Confining the equilibrium size of ³Σ⁺ in two electrons on charges 5/4 and 3/4

Two electrons move in the continuum around fixed point charges: X(1) and X(2) are a distance R apart. In atomic units Ĥ = h₁ + h₂ + 1/r₁₂ + C/R, with h = −∇²/2 − (5/4)/r_X(1) − (3/4)/r_X(2). Here C/R is the centres' exact repulsion, so C is 0.9375. The point group is C∞v, of whose rotations about the z axis only multiples of 45° are used to sort the states. E(R) is the lowest level in ³Σ⁺ (totally symmetric). Where is its minimum?

Bounds are rounded outwards (lower ones down, upper ones up), and each chord's constant term comes from its rounded slope. Gaps and percentages come from the printed numbers, and the gaps are rounded up.

At each size, h is replaced by certified lower bounds on its levels, and 1/r₁₂ by the smaller (Q r₁₂ Q)⁻¹ on a set Q of orbital pairs. That is Bazley's lower bound on E, and it also gives a ρ below the next level. A normalized ψ of K correlated Gaussians gives the upper bound λ, with residual r = (Ĥ − λ)ψ. For a shift c that makes Ĥ + c positive, (Ĥ − E)(Ĥ − ρ)/(Ĥ + c) ≥ 0. This weighted form of Temple's inequality puts E within the gap μ(ρ + c)/(ρ − λ) of λ, for a certified μ ≥ ⟨r|(Ĥ + c)⁻¹|r⟩, rounded up far enough to cover the rounding of λ. An uncertified scan with a small basis locates the well and guides the choice of sizes. At R = 5.3, where ρ = −0.847 and c = 4.024:

K | λ | weighted gap
8 | −1.0693 | 0.00707·3.177/0.2223 ≤ 0.1011
16 | −1.0723 | 0.00122·3.177/0.2253 ≤ 0.0173
32 | −1.07296 | 0.000153·3.177/0.22596 ≤ 0.00216
64 | −1.073028 | 1.08×10⁻⁵·3.177/0.226028 ≤ 0.000152
128 | −1.0730322 | 8.06×10⁻⁷·3.177/0.2260322 ≤ 0.0000114
256 | −1.07303249 | 1.88×10⁻⁷·3.177/0.22603249 ≤ 0.00000265

The well's lowest upper bound is U = −1.07303249, at R = 5.3. Other sizes, each with its own c, can do with fewer Gaussians where they lie well above that:

R | Bazley | ρ | K | λ | weighted gap | best lower bound L | seconds
2 | −0.9834 | −0.846 | 16 | −0.9755 | 0.00619·3.166/0.1295 ≤ 0.1514 | −0.9834 | 11
2.9 | −1.0486 | −0.845 | 64 | −1.045146 | 4.24×10⁻⁵·3.132/0.200146 ≤ 0.000664 | −1.045810 | 14
3.6 | −1.0684 | −0.844 | 64 | −1.063975 | 2.60×10⁻⁵·3.136/0.219975 ≤ 0.000371 | −1.064346 | 13
4.1 | −1.0733 | −0.845 | 64 | −1.069669 | 1.89×10⁻⁵·3.147/0.224669 ≤ 0.000265 | −1.069934 | 14
4.45 | −1.0734 | −0.845 | 128 | −1.0716478 | 1.37×10⁻⁶·3.165/0.2266478 ≤ 0.0000192 | −1.0716670 | 20
4.7 | −1.0750 | −0.846 | 128 | −1.0724269 | 1.08×10⁻⁶·3.175/0.2264269 ≤ 0.0000152 | −1.0724421 | 16
4.86 | −1.0754 | −0.847 | 128 | −1.0727303 | 1.44×10⁻⁶·3.181/0.2257303 ≤ 0.0000203 | −1.0727506 | 14
4.98 | −1.0756 | −0.846 | 128 | −1.0728800 | 1.03×10⁻⁶·3.186/0.2268800 ≤ 0.0000145 | −1.0728945 | 18
5.07 | −1.0754 | −0.847 | 256 | −1.07295581 | 1.97×10⁻⁷·3.189/0.22595581 ≤ 0.00000279 | −1.07295860 | 36
5.135 | −1.0757 | −0.847 | 256 | −1.07299309 | 2.03×10⁻⁷·3.171/0.22599309 ≤ 0.00000285 | −1.07299594 | 33
5.18 | −1.0744 | −0.847 | 256 | −1.07301129 | 1.54×10⁻⁷·3.173/0.22601129 ≤ 0.00000217 | −1.07301346 | 39
5.213 | −1.0749 | −0.847 | 256 | −1.07302089 | 2.08×10⁻⁷·3.174/0.22602089 ≤ 0.00000293 | −1.07302382 | 37
5.235 | −1.0750 | −0.846 | 256 | −1.07302567 | 1.86×10⁻⁷·3.175/0.22702567 ≤ 0.00000261 | −1.07302828 | 38
5.25 | −1.0749 | −0.847 | 256 | −1.07302820 | 1.65×10⁻⁷·3.175/0.22602820 ≤ 0.00000232 | −1.07303052 | 39
5.3 | −1.0743 | −0.847 | 256 | −1.07303249 | 1.88×10⁻⁷·3.177/0.22603249 ≤ 0.00000265 | −1.07303514 | 40
5.375 | −1.0748 | −0.847 | 256 | −1.07302796 | 1.50×10⁻⁷·3.179/0.22602796 ≤ 0.00000211 | −1.07303007 | 38
5.392 | −1.0747 | −0.848 | 256 | −1.07302522 | 1.48×10⁻⁷·3.179/0.22502522 ≤ 0.00000210 | −1.07302732 | 35
5.415 | −1.0747 | −0.847 | 256 | −1.07302059 | 1.19×10⁻⁷·3.18/0.22602059 ≤ 0.00000168 | −1.07302227 | 41
5.45 | −1.0748 | −0.847 | 256 | −1.07301152 | 1.56×10⁻⁷·3.181/0.22601152 ≤ 0.00000220 | −1.07301372 | 40
5.5 | −1.0741 | −0.855 | 256 | −1.07299463 | 1.48×10⁻⁷·3.175/0.21799463 ≤ 0.00000216 | −1.07299679 | 37
5.56 | −1.0741 | −0.855 | 256 | −1.07296870 | 1.52×10⁻⁷·3.177/0.21796870 ≤ 0.00000222 | −1.07297092 | 37
5.65 | −1.0747 | −0.855 | 128 | −1.0729192 | 7.50×10⁻⁷·3.18/0.2179192 ≤ 0.0000110 | −1.0729302 | 19
5.77 | −1.0739 | −0.856 | 128 | −1.07283707 | 6.63×10⁻⁷·3.182/0.21683707 ≤ 0.00000973 | −1.07284680 | 19
5.92 | −1.0739 | −0.855 | 128 | −1.07271293 | 5.93×10⁻⁷·3.187/0.21771293 ≤ 0.00000869 | −1.07272162 | 18
6.12 | −1.0738 | −0.855 | 128 | −1.07252002 | 5.94×10⁻⁷·3.192/0.21752002 ≤ 0.00000872 | −1.07252874 | 18
6.4 | −1.0734 | −0.856 | 128 | −1.07221678 | 4.80×10⁻⁷·3.198/0.21621678 ≤ 0.00000710 | −1.07222388 | 19
6.75 | −1.0731 | −0.857 | 64 | −1.0718101 | 6.73×10⁻⁶·3.205/0.2148101 ≤ 0.0001005 | −1.0719106 | 14
7.2 | −1.0720 | −0.887 | 64 | −1.071288 | 6.63×10⁻⁶·3.183/0.184288 ≤ 0.000115 | −1.071403 | 12
7.8 | −1.0711 | −0.890 | 64 | −1.0706351 | 4.33×10⁻⁶·3.21/0.1806351 ≤ 0.0000770 | −1.0707121 | 12

Scaling lengths by R turns R²Ĥ into a kinetic energy plus R times a fixed potential, so R²E is concave and lies above its chords. Between sizes a and b, R²(E − U) is therefore at least its own chord less |U|(R − a)(b − R). Give each size with L > U the reach w = R√((L − U)/|U|), rounded down. By Cauchy–Schwarz, E stays above U between two sizes whose reaches add up to more than the step between them:

R | L − U | w | w + next w, against the step
2 | 0.08963249 | 0.578 | 1.039 > 0.9
2.9 | 0.02722249 | 0.461 | 0.784 > 0.7
3.6 | 0.00868649 | 0.323 | 0.543 > 0.5
4.1 | 0.00309849 | 0.22 | 0.378 > 0.35
4.45 | 0.00136549 | 0.158 | 0.268 > 0.25
4.7 | 0.00059039 | 0.11 | 0.1887 > 0.16
4.86 | 0.00028189 | 0.0787 | 0.1351 > 0.12
4.98 | 0.00013799 | 0.0564 | 0.0984 > 0.09
5.07 | 0.00007389 | 0.042 | 0.0719 > 0.065
5.135 | 0.00003655 | 0.0299 | 0.0517 > 0.045
5.18 | 0.00001903 | 0.0218 | 0.0366 > 0.033
5.213 | 0.00000867 | 0.0148 | 0.0251 > 0.022
5.235 | 0.00000421 | 0.0103 | 0.01741 > 0.015
5.25 | 0.00000197 | 0.00711 | —
5.3 | −0.00000265 | no reach | —
5.375 | 0.00000242 | 0.00807 | 0.01987 > 0.017
5.392 | 0.00000517 | 0.0118 | 0.0285 > 0.023
5.415 | 0.00001022 | 0.0167 | 0.0394 > 0.035
5.45 | 0.00001877 | 0.0227 | 0.0544 > 0.05
5.5 | 0.00003570 | 0.0317 | 0.0738 > 0.06
5.56 | 0.00006157 | 0.0421 | 0.0972 > 0.09
5.65 | 0.00010229 | 0.0551 | 0.131 > 0.12
5.77 | 0.00018569 | 0.0759 | 0.1759 > 0.15
5.92 | 0.00031087 | 0.1 | 0.232 > 0.2
6.12 | 0.00050375 | 0.132 | 0.307 > 0.28
6.4 | 0.00080861 | 0.175 | 0.393 > 0.35
6.75 | 0.00112189 | 0.218 | 0.498 > 0.45
7.2 | 0.00162949 | 0.28 | 0.642 > 0.6
7.8 | 0.00232039 | 0.362 | —

Over 2 ≤ R ≤ 7.8, then, E is lowest between R = 5.25 and 5.375 (±1.2%), which proves a local minimum. The chords there, rounded down to R²E ≥ 29.87070072 − 11.32306751R and 30.55773765 − 11.45269712R, keep E above −1.0730570 and −1.0730856, so that minimum is in [−1.0730856, −1.07303249]. Reaching R = 7.8 from there costs at least 0.00232039. The minimum is between 0.01053249 and 0.0105856 below separated centres with one 1s electron on a charge 5/4 and one 1s electron on a charge 3/4 (−25/32 − 9/32 = −1.0625), a depth known to ±0.25%. Bazley's bounds alone first exceed U at R = 3.6 and 7.2, going outwards.